Closed-walk bounds for the Γ-matrix Kitaev model on a modulated square lattice, K = (3, 2, 3, 1)

Spins 3/2, each with five anticommuting Hermitian matrices Γ that square to 1, sit on an infinite square lattice with a periodic pattern of couplings. Its 2D cell has nine sites (A1 to A4, B1 to B4, C), and B2(0,1) is B2 shifted by (0,1) cells. Each cell's 18 bonds form four symmetry classes:
class 1, K₁ = 3: A1–A3, A2–A4 (making dimers)
class 2, K₂ = 2: B1–B2, B1–B3, B2–B4, B3–B4 (making squares)
class 3, K₃ = 3: A1–B1, A1–B2(0,1), A2–B1, A2–B3(−1,0), A3–B3, A3–B4(0,1), A4–B2, A4–B4(−1,0) (making octagons)
class 4, K₄ = 1: A1–C, A2–C, A3–C(1,0), A4–C(0,−1) (making four-arm stars)
A site uses a different Γ for each of its bonds in H = Σ K ΓᵢΓⱼ. Bound the ground-state energy per site, e, without assuming a flux sector.

Bounds are rounded outwards (lower ones down, upper ones up), and any percentage after “over” down. Gaps come from the printed bounds.

Kitaev's mapping turns H into free Majorana fermions with conserved bond signs uᵢⱼ = −uⱼᵢ = ±1. For the best signs, e = −⟨|ε|⟩/2, averaged over the eigenvalues ε of Mᵢⱼ = iKuᵢⱼ. Row sums show |ε| ≤ 10. The moments μₙ = ⟨εⁿ⟩ count closed walks, and odd loops cancel against their reverses. Let w₁, w₂, w₃, w₄, w₅, w₆, w₇ be the mean product of iu around these loops, from −1 (π flux) to 1:
w₁: A1–A3–B3–B1, four squares a cell
w₂: A1–B1–A2–C, four squares a cell
w₃: B1–B2–B4–B3, one square a cell
w₄: A1–A3–B3–B4–B2–B1, four hexagons a cell
w₅: A1–B1–B3–A3–B4(0,1)–B2(0,1), two hexagons a cell
w₆: A1–A3–B3–B1–A2–C, eight hexagons a cell
w₇: A1–B1–A2–C–A4(0,1)–B2(0,1), four hexagons a cell
With ΣK² = 28 at A1, 26 at B1 and 4 at C,
  μ₂ = 220/9
  μ₄ = 9956/9 + 192w₁ + 32w₂ + (128/9)w₃
  μ₆ = 528184/9 + 22176w₁ + 3168w₂ + (5632/3)w₃ + 1152w₄ + 864w₅ + 576w₆ + 432w₇
  μ₈ = 30414356/9 + 1968000w₁ + 262656w₂ + (1679360/9)w₃ + 192000w₄ + 144000w₅ + 89088w₆ + 59328w₇ + 143888v
where −1 ≤ v ≤ 1 averages the 81 further loops a cell that 8 steps can trace.

Cauchy–Schwarz gives e ≥ −√μ₂/2 ≥ −2.4721. An even polynomial that touches t = |ε| from above at 3 and 7 uses more:
  53361 + 9223t² − 137t⁴ + t⁶ − 42000t = (t − 3)²(t − 7)²(121 + 20t + t²) ≥ 0.
Averaging gives 42000⟨|ε|⟩ ≤ 1673521/9 − 4128w₁ − 1216w₂ − (640/9)w₃ + 1152w₄ + 864w₅ + 576w₆ + 432w₇, which is at most 1749473/9, at w₁ = −1, w₂ = −1, w₃ = −1, w₄ = 1, w₅ = 1, w₆ = 1 and w₇ = 1. So e ≥ −1749473/756000 > −2.3142.

For a trial sector, take u = 1 along each bond as listed, but −1 on B2–B4, A1–B1, A1–B2(0,1), A4–B2, A4–B4(−1,0), B1(0,1)–B2(0,1), A3(0,1)–B3(0,1), A4(0,1)–B4(−1,1) and A2(0,1)–C(0,1), repeated by (1,1) and (1,−1). Then w₁ = −1, w₂ = −1, w₃ = −1, w₄ = 1, w₅ = 1, w₆ = 1 and w₇ = 1, and this sector has μ₄ = 868 and μ₆ = 310408/9. Hölder's inequality gives e ≤ −√(μ₂³/μ₄)/2 ≤ −2.0510, and polynomials under |ε| of degree 8, 12 and 60 give −2.1844, −2.2269 and −2.2630. An uncertified band sum is −2.2635.

Any even polynomial above |ε| on [0, 10] bounds e from below once every loop is given its worst flux. A linear program picks one of each degree, and Sturm's theorem checks it. The last two columns describe the uncertified optimum, and like the gap they use the loop relations.
degree | loop types | e ≥ | with loop relations | relative gap to −2.2630 | touches at t | w₁, w₂, w₃, w₄
2 | 0 | −2.4721 | −2.4721 | 9.2% | 4.9 | –
4 | 3 | −2.4068 | −2.4068 | 6.4% | 4.6, 10.0 | −1, −1, −1
6 | 7 | −2.3103 | −2.3066 | 1.9% | 2.8, 6.4 | −1, −1, −1, 1
8 | 24 | −2.3103 | −2.2989 | 1.6% | 2.7, 6.3, 10.0 | −1, −1, −1, 1
10 | 79 | −2.3103 | −2.2817 | 0.83% | 2.2, 5.6, 7.2 | −0.98, −0.98, −0.98, 1
12 | 348 | −2.3103 | −2.2776 | 0.65% | 1.9, 5.0, 6.8, 10.0 | −1, −1, −1, 1
Loops of types 1 and 3 merge into one of type 4, whose sign is their product. That relation requires −w₁ + w₃ + w₄ ≤ 1. Without the relations, the optimum at degree 6 has w₁ = −1, w₃ = 1 and w₄ = 1, which makes the left side 3.

The best lower bound is the table's entry for degree 12 with loop relations, from a separate polynomial that isn't printed. So −2.2776 ≤ e ≤ −2.2630. At degree 12 with the loop relations, w₁ ≥ −0.78 would force e ≥ −2.2626, so over 89% of those squares have π flux; and w₂ ≥ −0.43 would force e ≥ −2.2628, so over 71% of those squares have π flux; and w₃ ≥ −0.37 would force e ≥ −2.2628, so over 68% of those squares have π flux. Only w₁, w₂ and w₃ were tested in this way.